Ising model on the stretched diamond lattice, with J₁, J₂, J₃, J₄ and J₄′

The infinite stretched diamond lattice has sites (0,0,0), (1,1,1), repeated with periods (2,2,0), (2,−2,0) and (2,0,2), with metric R² = x² + y² + 3z². Each site has a spin σ = ±1, and H = Σ J σᵢσⱼ, counting each pair once, with couplings labelled by symmetry class.

class | R² | example | pairs per site
1 | 5 | (0,0,0) to (1,1,1) | 2
2 | 8 | (0,0,0) to (2,2,0) | 2
3 | 13 | (0,0,0) to (−3,1,1) | 4
4 | 16 | (0,0,0) to (2,0,2), Δz = ±2 | 4
4′ | 16 | (0,0,0) to (4,0,0), Δz = 0 | 2

Bound the ground-state energy per site, E₀, for (J₁, J₂, J₃, J₄, J₄′) = (8, 1, 1, 3, −3), (3, 1, 3, 3, 1), (20, 9, 4, 6, 3) and (20, 12, 14, 8, 7).

With spatial averages C = ⟨σᵢσⱼ⟩, the energy per site is E = 2J₁C₁ + 2J₂C₂ + 4J₃C₃ + 4J₄C₄ + 2J₄′C₄′. An inequality that holds in every state of a small cluster can be averaged over all the cluster's symmetry images. That makes it a linear constraint on these moments in any configuration, periodic or not. Below, a, b, c, … are the values on a cluster's sites, in order, and brackets give the classes of their pairs. Each step adds a constraint that the last optimum violates, and minimizes E again. The steps were picked from a wider search, with the final certificate known.

For (8, 1, 1, 3, −3), E = 16C₁ + 2C₂ + 4C₃ + 12C₄ − 6C₄′. Term by term, E ≥ −40 at the moments (C₁, C₂, C₃, C₄, C₄′) = (−1, −1, −1, −1, 1).
On the triangle a (0,0,0), b (1,1,1), c (2,0,2) [ab, bc in class 1; ac in 4], ⟨(a+b+c)²⟩ = 3 + 4C₁ + 2C₄ ≥ 1, as the sum is odd, so L₁ = 1 + 2C₁ + C₄ ≥ 0. It was −2 at the last optimum; now linear programming gives E ≥ −24 at (0, −1, −1, −1, 1).
On the triangle a (0,0,0), b (4,0,0), c (1,1,1) [ac in 1; bc in 3; ab in 4′], (b+c−a)² ≥ 1 gives L₂ = 1 − C₁ + C₃ − C₄′ ≥ 0. It was −1; now E ≥ −20 at (0, −1, 0, −1, 1).
On (2,−2,0), (0,0,0), (2,0,2) [ab in 2; ac, bc in 4], (a+b+c)² ≥ 1 gives L₃ = 1 + C₂ + 2C₄ ≥ 0. It was −2; now E ≥ −18 at (−1/2, −1, −1/2, 0, 1).
On (0,0,0), (2,2,0), (1,1,1) [ac, bc in 1; ab in 2], (a+b+c)² ≥ 1 gives L₄ = 1 + 2C₁ + C₂ ≥ 0. It was −1; now E ≥ −52/3 at (−1/3, −1/3, −1/3, −1/3, 1).
On a (0,0,0), b (−2,2,0), c (1,1,1), d (−2,0,2), e (0,2,2) [ac, ce in 1; ab, de in 2; bc, cd in 3; ad, ae, bd, be in 4], ⟨(a+b+c+d+e)²⟩ = 5 + 4C₁ + 4C₂ + 4C₃ + 8C₄ ≥ 1, so L₅ = 1 + C₁ + C₂ + C₃ + 2C₄ ≥ 0. It was −2/3; now E ≥ −16 at (−1/2, 0, −1/2, 0, 1).
The certificate is E + 16 = 8L₁ + 2L₂ + 2L₅ + 4(1 − C₄′), in which no term is negative. From above, a search of periodic cells suggests σ = −1 only where z ≡ 0, 3 mod 4 (4-site cell). Per cell 4 of 8, 0 of 8, 8 of 16, 16 of 16 and 0 of 8 pairs are antiparallel, and the moments are (0, 1, 0, −1, 1), so E₀ = −16.
Relative to the ordering energy (a uniformly random configuration’s energy minus this one’s), 16, the gap went 150%, 50%, 25%, 13%, 8.3%, 0, and dropping one constraint reopens it to 75% (L₁), 8.3% (L₂) or 8.3% (L₅). The simpler choice of σ = −1 only where x ≡ 0 mod 2 (2-site cell) has moments (−1, 1, −1, 1, 1), so the certificate's nonzero term is L₅ = 2, and it lies 2·2 = 4 above the lower bound.

For (3, 1, 3, 3, 1), E = 6C₁ + 2C₂ + 12C₃ + 12C₄ + 2C₄′. With L₁ to L₅, E ≥ −18 at (−1/3, 1, −1, −1/3, −1).
On (0,0,0), (−3,1,1), (0,2,2) [ab, bc in 3; ac in 4], (a+b+c)² ≥ 1 gives L₆ = 1 + 2C₃ + C₄ ≥ 0. It was −4/3; now E ≥ −12 at (0, 1, 0, −1, −1).
On (0,0,0), (4,0,0), (2,0,2) [ac, bc in 4; ab in 4′], (a+b+c)² ≥ 1 gives L₇ = 1 + 2C₄ + C₄′ ≥ 0. It was −2; now E ≥ −11 at (−1/2, 0, −1/2, 0, −1).
On a (0,0,0), b (−2,2,0), c (−3,1,1), d (1,1,1), e (0,2,2) [ad, bc, de in 1; ab in 2; ac, bd, ce in 3; ae, be in 4; cd in 4′], ⟨(a+b+c+d+e)²⟩ = 5 + 6C₁ + 2C₂ + 6C₃ + 4C₄ + 2C₄′ ≥ 1, so L₈ = 2 + 3C₁ + C₂ + 3C₃ + 2C₄ + C₄′ ≥ 0. It was −2; now E ≥ −19/2 at (−1/4, 1/2, −1/4, −1/2, 0).
The certificate is E + 19/2 = (5/4)L₁ + (5/4)L₅ + (17/4)L₆ + (5/4)L₇ + (3/4)L₈. Take σ = −1 only where x + y − 3z ≡ 0, 3, 7, 12 mod 16 (8-site cell). Per cell 10 of 16, 4 of 16, 20 of 32, 24 of 32 and 8 of 16 pairs are antiparallel, which matches the optimum, so E₀ = −19/2.
Relative to the ordering energy, 19/2, the gap went 89%, 26%, 16%, 0, and dropping one constraint reopens it to 8.8% (L₁), 5.3% (L₅), 40% (L₆), 26% (L₇) or 16% (L₈). For general couplings the multipliers are (3J₁ − 6J₂ − 2J₃ + 4J₄ − 4J₄′)/4 on L₁, (6J₂ + 4J₄ − J₁ − 2J₃ − 4J₄′)/4 on L₅, (6J₃ + 4J₄ − J₁ − 6J₂ − 4J₄′)/4 on L₆, (4J₄ + 4J₄′ − J₁ − 2J₂ − 2J₃)/4 on L₇ and (J₁ + 2J₂ + 2J₃ − 4J₄ + 4J₄′)/4 on L₈. Varying J₄ alone, the proof holds for 7/4 ≤ J₄ ≤ 15/4. Below 7/4 the structure is beaten by σ = −1 only where x ≡ 0 mod 2 (2-site cell), with moments (−1, 1, −1, 1, 1). Above 15/4 it is beaten by σ = −1 only where z ≡ 0, 3 mod 4 (4-site cell), with moments (0, 1, 0, −1, 1).

For (20, 9, 4, 6, 3), E = 40C₁ + 18C₂ + 16C₃ + 24C₄ + 6C₄′. With L₁ to L₈, E ≥ −53/2 at (−3/8, −1/4, 1/8, −1/4, −1/2).
On a (0,0,0), b (4,0,0), c (3,−1,1), d (1,1,1), e (2,0,2) [ad, bc, ce, de in 1; cd in 2; ac, bd in 3; ae, be in 4; ab in 4′], ⟨(a+b+c+d+e)²⟩ = 5 + 8C₁ + 2C₂ + 4C₃ + 4C₄ + 2C₄′ ≥ 1, so L₉ = 2 + 4C₁ + C₂ + 2C₃ + 2C₄ + C₄′ ≥ 0. It was −1/2; now E ≥ −24 at (−1/3, −1/3, 1/3, −1/3, −1/3).
On a (0,0,0), b (2,2,0), c (1,1,1), d (2,0,2), e (0,2,2) [ac, bc, cd, ce in 1; ab, de in 2; ad, ae, bd, be in 4], ⟨(a+b+c+d+e)²⟩ = 5 + 8C₁ + 4C₂ + 8C₄ ≥ 1, so L₁₀ = 1 + 2C₁ + C₂ + 2C₄ ≥ 0. It was −2/3, but (0, −1, 0, 0, −1) still reaches −24.
On a (3,1,−1), b (0,0,0), c (4,0,0), d (2,2,0), e (1,1,1) [ac, ad, be, de in 1; bd, cd in 2; ab, ce in 3; ae in 4; bc in 4′], ⟨(a+b+c+d+e)²⟩ = 5 + 8C₁ + 4C₂ + 4C₃ + 2C₄ + 2C₄′ ≥ 1, so L₁₁ = 2 + 4C₁ + 2C₂ + 2C₃ + C₄ + C₄′ ≥ 0. It was −1; now E ≥ −22 at (−1/2, 0, −1/2, 0, 1).
On a (1,−1,−1), b (3,1,−1), c (0,0,0), d (4,0,0), e (2,2,0), f (3,−1,1), g (1,1,1) [ac, bd, be, cg, df, eg in 1; ab, ce, de, fg in 2; ad, ae, bc, cf, dg, ef in 3; af, ag, bf, bg in 4; cd in 4′], ⟨(a+b+c+d+e+f+g)²⟩ = 7 + 12C₁ + 8C₂ + 12C₃ + 8C₄ + 2C₄′ ≥ 1, so L₁₂ = 3 + 6C₁ + 4C₂ + 6C₃ + 4C₄ + C₄′ ≥ 0. It was −2; now E ≥ −20 at (−1/2, 0, 0, 0, 0).
The certificate is E + 20 = L₄ + 3L₉ + 6L₁₀ + 2L₁₁ + L₁₂. Take σ = −1 only where 3x + z ≡ 0, 2 mod 8 (8-site cell). Per cell 12 of 16, 8 of 16, 16 of 32, 16 of 32 and 8 of 16 pairs are antiparallel, which matches the optimum, so E₀ = −20.
Relative to the ordering energy, 20, the gap went 33%, 20%, 20%, 10%, 0, and dropping one constraint reopens it to 4.0% (L₉), 20% (L₁₀), 5.0% (L₁₁) or 10% (L₁₂). Dropping just L₄ costs nothing. As C₁ = −1/2 + (3/4)L₄ + (1/2)L₉ − (1/4)L₁₀ − (1/2)L₁₁, any configuration within ε of E₀ has −1/2 − (1/4)ε ≤ C₁ ≤ −1/2 + (3/4)ε.

For (20, 12, 14, 8, 7), E = 40C₁ + 24C₂ + 56C₃ + 32C₄ + 14C₄′. With L₁ to L₁₂, E ≥ −38 at (0, 0, −1, 1, −1).
On the sites of L₂, (a+b+c)² ≥ 1 gives L₁₃ = 1 + C₁ + C₃ + C₄′ ≥ 0. It was −1; now E ≥ −34 at (1/2, −1/2, −1/2, 0, −1).
On (0,0,0), (4,0,0), (2,2,0) [ac, bc in 2; ab in 4′], (a+b+c)² ≥ 1 gives L₁₄ = 1 + 2C₂ + C₄′ ≥ 0. It was −1; now E ≥ −298/9 at (2/9, −1/9, −4/9, −1/9, −7/9).
On a (3,1,−1), b (2,−2,0), c (0,0,0), d (4,0,0), e (1,1,1) [ad, ce in 1; bc, bd in 2; ab, ac, be, de in 3; ae in 4; cd in 4′], ⟨(a+b+c+d+e)²⟩ = 5 + 4C₁ + 4C₂ + 8C₃ + 2C₄ + 2C₄′ ≥ 1, so L₁₅ = 2 + 2C₁ + 2C₂ + 4C₃ + C₄ + C₄′ ≥ 0. It was −4/9; now E ≥ −162/5 at (0, 1/5, −2/5, −1/5, −3/5).
On a (1,−1,−1), b (−1,1,−1), c (3,1,−1), d (1,3,−1), e (2,−2,0), f (0,0,0), g (4,0,0), k (−2,2,0), l (2,2,0), m (0,4,0), o (1,1,1), add these lines, whose means follow the arrows:
  2(fo + lo) + ae + af + bf + bk + cg + cl + dl + dm → 12C₁
  ac + bd + eg + km → 4C₂
  2(eo + go + ko + mo) + ag + al + bl + bm + ce + cf + df + dk → 16C₃
  2(ao + bo + co + do) → 8C₄
  ad + bc + el + fg + fm + kl → 6C₄′
Over 2¹¹ states the least sum is −10, so L₁₆ = 5 + 6C₁ + 2C₂ + 8C₃ + 4C₄ + 3C₄′ ≥ 0. It was −2/5; now E ≥ −410/13 at (1/13, 1/13, −5/13, −3/13, −7/13).
The certificate is E + 410/13 = (44/13)L₆ + (18/13)L₇ + (48/13)L₁₂ + (32/13)L₁₅ + (28/13)L₁₆. Take σ = −1 only at (0,−8,0), (−8,0,0), (0,0,0), (8,0,0), (2,2,0), (4,4,0), (0,8,0), (5,−3,1), (−1,−1,1), (1,1,1), (9,1,1), (3,3,1), (−3,5,1), (1,9,1), (2,−4,2), (4,−2,2), (6,0,2), (−4,2,2), (4,2,2), (−2,4,2), (2,4,2), (0,6,2), (3,−3,3), (1,−1,3), (5,−1,3), (−1,1,3), (7,1,3), (−3,3,3), (−1,5,3), (1,7,3), with periods (0,0,4), (6,6,0), (10,−10,0) (60-site cell). Per cell 52 of 120, 56 of 120, 168 of 240, 144 of 240 and 96 of 120 pairs are antiparallel, and the moments are (2/15, 1/15, −2/5, −1/5, −3/5), so −410/13 ≤ E₀ ≤ −454/15. The gap, (48/13)·(4/15) + (28/13)·(2/15) = 248/195, comes from L₁₂ = 4/15 and L₁₆ = 2/15. The search did not close it.
Relative to the ordering energy, 454/15, the gap went 26%, 12%, 9.4%, 7.0%, 4.2%, and dropping one constraint widens it to 13% (L₆), 7.5% (L₇), 12% (L₁₂), 7.3% (L₁₅) or 7.0% (L₁₆). The simpler choice of σ = −1 only where x + y − 3z ≡ 0, 3, 7, 12 mod 16 (8-site cell) has moments (−1/4, 1/2, −1/4, −1/2, 0), so the certificate's nonzero terms are L₁₅ = 1 and L₁₆ = 1/2, and it lies (32/13)·1 + (28/13)·(1/2) = 46/13 above the lower bound.

The searches whose results were kept took 0.6 s, with candidate clusters and inequalities already listed.